A sum of squares for a multi-spin Ising model in a transverse field on an open chain of seven sites

Each site has a spin ½ with Pauli matrices X, Y, Z, and a string is a product of these. Enclose the lowest eigenvalue E₀ of
  (a) H = −Z₁Z₂Z₃ − Z₅Z₆Z₇ − Z₃Z₄Z₅ − 4Z₂Z₃Z₄ − 4Z₄Z₅Z₆ − X₁ − 3X₂ − X₃ − 3X₄ − X₅ − 3X₆ − X₇
  (b) H = 3Z₁Z₂Z₃ + 3Z₅Z₆Z₇ + 3Z₃Z₄Z₅ + 3Z₂Z₃Z₄ + 3Z₄Z₅Z₆ − 5X₁ − 5X₂ − 5X₃ − 5X₄ − 5X₅ − 5X₆ − 5X₇

Bounds are rounded outwards (lower ones down, upper ones up). Unless stated otherwise, percentages come from the rounded numbers as printed.

(a) Giving each term its own lowest eigenvalue, E₀ ≥ −24. The aim is to write the energy as a constant plus squares A†A, whose means cannot be negative. H is unchanged by the site permutation (1 7)(2 6)(3 5). Average the ground state over the group that this generates, and write ≃ between operators that then have equal means. Then H ≃ −2Z₁Z₂Z₃ − Z₃Z₄Z₅ − 8Z₂Z₃Z₄ − 2X₁ − 6X₂ − 2X₃ − 3X₄. In A†A, two strings with real coefficients leave a cross term only if they commute, and a relative factor i reverses that. Take
  A₁ = Z₅Z₆Z₇ − Z₃Z₄Z₅ − 3X₄ + 3X₆ − 2iZ₂Z₃Y₄ + Z₃Z₆
    A₁†A₁ = 25 − 2Z₃Z₄Z₆Z₇ − 6X₄Z₅Z₆Z₇ + 2Z₃Z₅Z₇ − 6Z₃Z₄Z₅X₆ + 4Z₂X₄Z₅ − 2Z₄Z₅Z₆ − 18X₄X₆ − 12Z₂Z₃Z₄ − 6Z₃X₄Z₆ ≃ 25 − 2Z₁Z₂Z₄Z₅ − 6Z₁Z₂Z₃X₄ + 2Z₁Z₃Z₅ − 6X₂Z₃Z₄Z₅ − 2Z₂X₄Z₅ − 14Z₂Z₃Z₄ − 18X₂X₄
  A₂ = 2 − 2X₇ + iY₂Z₃Z₄ − iZ₂Y₃Z₄ + iY₃Z₄Z₅ − Z₄Z₇
    A₂†A₂ = 12 − 8X₇ − 4Z₄Z₇ − 2X₂X₃ − 2Z₂Z₅ ≃ 12 − 8X₁ − 4Z₁Z₄ − 2X₂X₃ − 2Z₂Z₅
  A₃ = 15 − 2Z₅Z₆Z₇ − Z₃Z₄Z₅ − 7Z₄Z₅Z₆ − 3X₄ − 2X₅ − 6X₆
    A₃² = 328 − 60Z₅Z₆Z₇ − 30Z₃Z₄Z₅ − 210Z₄Z₅Z₆ − 90X₄ − 60X₅ − 180X₆ + 4Z₃Z₄Z₆Z₇ + 28Z₄Z₇ + 12X₄Z₅Z₆Z₇ + 14Z₃Z₆ + 12Z₃Z₄Z₅X₆ + 12X₄X₅ + 36X₄X₆ + 24X₅X₆ ≃ 328 − 60Z₁Z₂Z₃ − 30Z₃Z₄Z₅ − 210Z₂Z₃Z₄ − 90X₄ − 60X₃ − 180X₂ + 4Z₁Z₂Z₄Z₅ + 28Z₁Z₄ + 12Z₁Z₂Z₃X₄ + 14Z₂Z₅ + 12X₂Z₃Z₄Z₅ + 12X₃X₄ + 36X₂X₄ + 24X₂X₃
Let W = 2A₁†A₁ + 7A₂†A₂ + A₃², and compare it with the energy term by term:
operator | coefficient in W | in 30H
Z₁Z₂Z₃ | −60 | −60
Z₃Z₄Z₅ | −30 | −30
Z₂Z₃Z₄ | 2·(−14) − 210 = −238 | −240
X₁ | 7·(−8) = −56 | −60
X₂ | −180 | −180
X₃ | −60 | −60
X₄ | −90 | −90
Z₁Z₂Z₄Z₅ | 2·(−2) + 4 = 0 | 0
Z₁Z₂Z₃X₄ | 2·(−6) + 12 = 0 | 0
Z₁Z₃Z₅ | 2·2 = 4 | 0
X₂Z₃Z₄Z₅ | 2·(−6) + 12 = 0 | 0
Z₂X₄Z₅ | 2·(−2) = −4 | 0
X₂X₄ | 2·(−18) + 36 = 0 | 0
Z₁Z₄ | 7·(−4) + 28 = 0 | 0
X₂X₃ | 7·(−2) + 24 = 10 | 0
Z₂Z₅ | 7·(−2) + 14 = 0 | 0
X₃X₄ | 12 | 0
1 | 2·25 + 7·12 + 328 = 462 | 0
So 30H ≃ W − 462 − 2Z₂Z₃Z₄ − 4X₁ − 4Z₁Z₃Z₅ + 4Z₂X₄Z₅ − 10X₂X₃ − 12X₃X₄. As ⟨W⟩ ≥ 0 and no string's mean exceeds 1 in size, E₀ ≥ (−462 − 2 − 4 − 4 − 4 − 10 − 12)/30 = −83/5 = −16.6.

For an upper bound, start from the state with X₁ = X₂ = X₃ = X₄ = X₅ = X₆ = X₇ = 1. With c = cos θ and s = sin θ, U = exp(iθG/2) has U†PU = cP + i·sPG if P anticommutes with G. Apply U in turn for
  G = Z₄Z₅Y₆, c₁ = 15/17, s₁ = 8/17
  G = Y₂Z₃Z₄, c₂ = 15/17, s₂ = 8/17
Only products of the fixed strings have nonzero means in the starting state, so ⟨Z₁Z₂Z₃⟩ = ⟨Z₅Z₆Z₇⟩ = ⟨Z₃Z₄Z₅⟩ = 0, ⟨Z₂Z₃Z₄⟩ = s₂ = 8/17, ⟨Z₄Z₅Z₆⟩ = s₁ = 8/17, ⟨X₁⟩ = ⟨X₇⟩ = 1, ⟨X₂⟩ = ⟨X₃⟩ = c₂ = 15/17, ⟨X₄⟩ = c₁c₂ = 225/289, ⟨X₅⟩ = ⟨X₆⟩ = c₁ = 15/17. This gives ⟨H⟩ = −4·(8/17) − 4·(8/17) − 1 − 3·(15/17) − 15/17 − 3·(225/289) − 15/17 − 3·(15/17) − 1 = −4381/289 ≤ −15.1591.

Hence −16.6 ≤ E₀ ≤ −15.1591, a gap of 9.5% of the trial energy's depth below the spectrum's mean (at 0). Numerically (uncertified) E₀ ≈ −15.6995, so the lower bound has 62% of the slack. Of the unrounded lower bound's slack in the ground state, in shares rounded to add up, the squares in turn hold 10%, 23%, 20%, and the leftover terms 47%.

(b) Term by term, E₀ ≥ −50. Average as before. Then H ≃ 6Z₁Z₂Z₃ + 3Z₃Z₄Z₅ + 6Z₂Z₃Z₄ − 10X₁ − 10X₂ − 10X₃ − 5X₄. Take
  A₁ = 11 + Z₅Z₆Z₇ + 3Z₄Z₅Z₆ − 11X₆ − Z₃Z₆
    A₁² = 253 + 22Z₅Z₆Z₇ + 66Z₄Z₅Z₆ − 242X₆ − 22Z₃Z₆ + 6Z₄Z₇ − 2Z₃Z₅Z₇ − 6Z₃Z₄Z₅ ≃ 253 + 22Z₁Z₂Z₃ + 66Z₂Z₃Z₄ − 242X₂ − 22Z₂Z₅ + 6Z₁Z₄ − 2Z₁Z₃Z₅ − 6Z₃Z₄Z₅
  A₂ = 10 + 2Z₁Z₂Z₃ + 2Z₃Z₄Z₅ + 2Z₂Z₃Z₄ − 6X₃ − 3X₄
    A₂² = 157 + 40Z₁Z₂Z₃ + 40Z₃Z₄Z₅ + 40Z₂Z₃Z₄ − 120X₃ − 60X₄ + 8Z₁Z₂Z₄Z₅ + 8Z₁Z₄ − 12Z₁Z₂Z₃X₄ + 8Z₂Z₅ + 36X₃X₄
  A₃ = 12 + 3Z₅Z₆Z₇ − 12X₇ − Z₄Z₇ − Z₃Z₄Z₆Z₇
    A₃² = 299 + 72Z₅Z₆Z₇ − 288X₇ − 24Z₄Z₇ − 24Z₃Z₄Z₆Z₇ − 6Z₄Z₅Z₆ − 6Z₃Z₄Z₅ + 2Z₃Z₆ ≃ 299 + 72Z₁Z₂Z₃ − 288X₁ − 24Z₁Z₄ − 24Z₁Z₂Z₄Z₅ − 6Z₂Z₃Z₄ − 6Z₃Z₄Z₅ + 2Z₂Z₅
  A₄ = Z₅Z₆Z₇ + 3X₄ − 3X₅ − iZ₂Z₃Y₄
    A₄†A₄ = 20 + 6X₄Z₅Z₆Z₇ − 18X₄X₅ + 6Z₂Z₃Z₄ ≃ 20 + 6Z₁Z₂Z₃X₄ − 18X₃X₄ + 6Z₂Z₃Z₄
Let W = A₁² + 3A₂² + A₃² + 6A₄†A₄:
operator | in W | in 36H
Z₁Z₂Z₃ | 22 + 3·40 + 72 = 214 | 216
Z₃Z₄Z₅ | −6 + 3·40 − 6 = 108 | 108
Z₂Z₃Z₄ | 66 + 3·40 − 6 + 6·6 = 216 | 216
X₁ | −288 | −360
X₂ | −242 | −360
X₃ | 3·(−120) = −360 | −360
X₄ | 3·(−60) = −180 | −180
Z₂Z₅ | −22 + 3·8 + 2 = 4 | 0
Z₁Z₄ | 6 + 3·8 − 24 = 6 | 0
Z₁Z₃Z₅ | −2 | 0
Z₁Z₂Z₄Z₅ | 3·8 − 24 = 0 | 0
Z₁Z₂Z₃X₄ | 3·(−12) + 6·6 = 0 | 0
X₃X₄ | 3·36 + 6·(−18) = 0 | 0
1 | 253 + 3·157 + 299 + 6·20 = 1143 | 0
So 36H ≃ W − 1143 + 2Z₁Z₂Z₃ − 72X₁ − 118X₂ − 4Z₂Z₅ − 6Z₁Z₄ + 2Z₁Z₃Z₅. Thus E₀ ≥ (−1143 − 2 − 72 − 118 − 4 − 6 − 2)/36 = −449/12 ≥ −37.4167.

For an upper bound, take these blocks side by side (unnormalized, with Z = 1 on ↑):
  4|↑↑↑⟩ + 5|↑↑↓⟩ + 5|↑↓↑⟩ + 4|↑↓↓⟩ + 5|↓↑↑⟩ + 4|↓↑↓⟩ + 4|↓↓↑⟩ + 5|↓↓↓⟩ on sites 1, 2 and 3, with ⟨X₁⟩ = ⟨X₂⟩ = ⟨X₃⟩ = 40/41, ⟨Z₃⟩ = ⟨Z₂Z₃⟩ = 0, ⟨Z₁Z₂Z₃⟩ = −9/41
  4|↑↑↑⟩ + 5|↑↑↓⟩ + 5|↑↓↑⟩ + 4|↑↓↓⟩ + 5|↓↑↑⟩ + 4|↓↑↓⟩ + 4|↓↓↑⟩ + 5|↓↓↓⟩ on sites 4, 5 and 6, with ⟨X₄⟩ = ⟨X₅⟩ = ⟨X₆⟩ = 40/41, ⟨Z₄⟩ = ⟨Z₄Z₅⟩ = ⟨Z₅Z₆⟩ = 0, ⟨Z₄Z₅Z₆⟩ = −9/41
  |↑⟩ + |↓⟩ on site 7, with ⟨X₇⟩ = 1, ⟨Z₇⟩ = 0
A term's mean is the product of its parts' means in the blocks. This gives ⟨H⟩ = 3·(−9/41) + 3·(−9/41) − 5·(40/41) − 5·(40/41) − 5·(40/41) − 5·(40/41) − 5·(40/41) − 5·(40/41) − 5 = −1459/41 ≤ −35.5853.

Hence −37.4167 ≤ E₀ ≤ −35.5853, a gap of 5.1% of the trial energy's depth below the spectrum's mean (at 0). Numerically E₀ ≈ −36.5443, so the upper bound has 52% of the slack. The squares hold 9%, 14%, 6%, 9%, and the leftover terms 62%.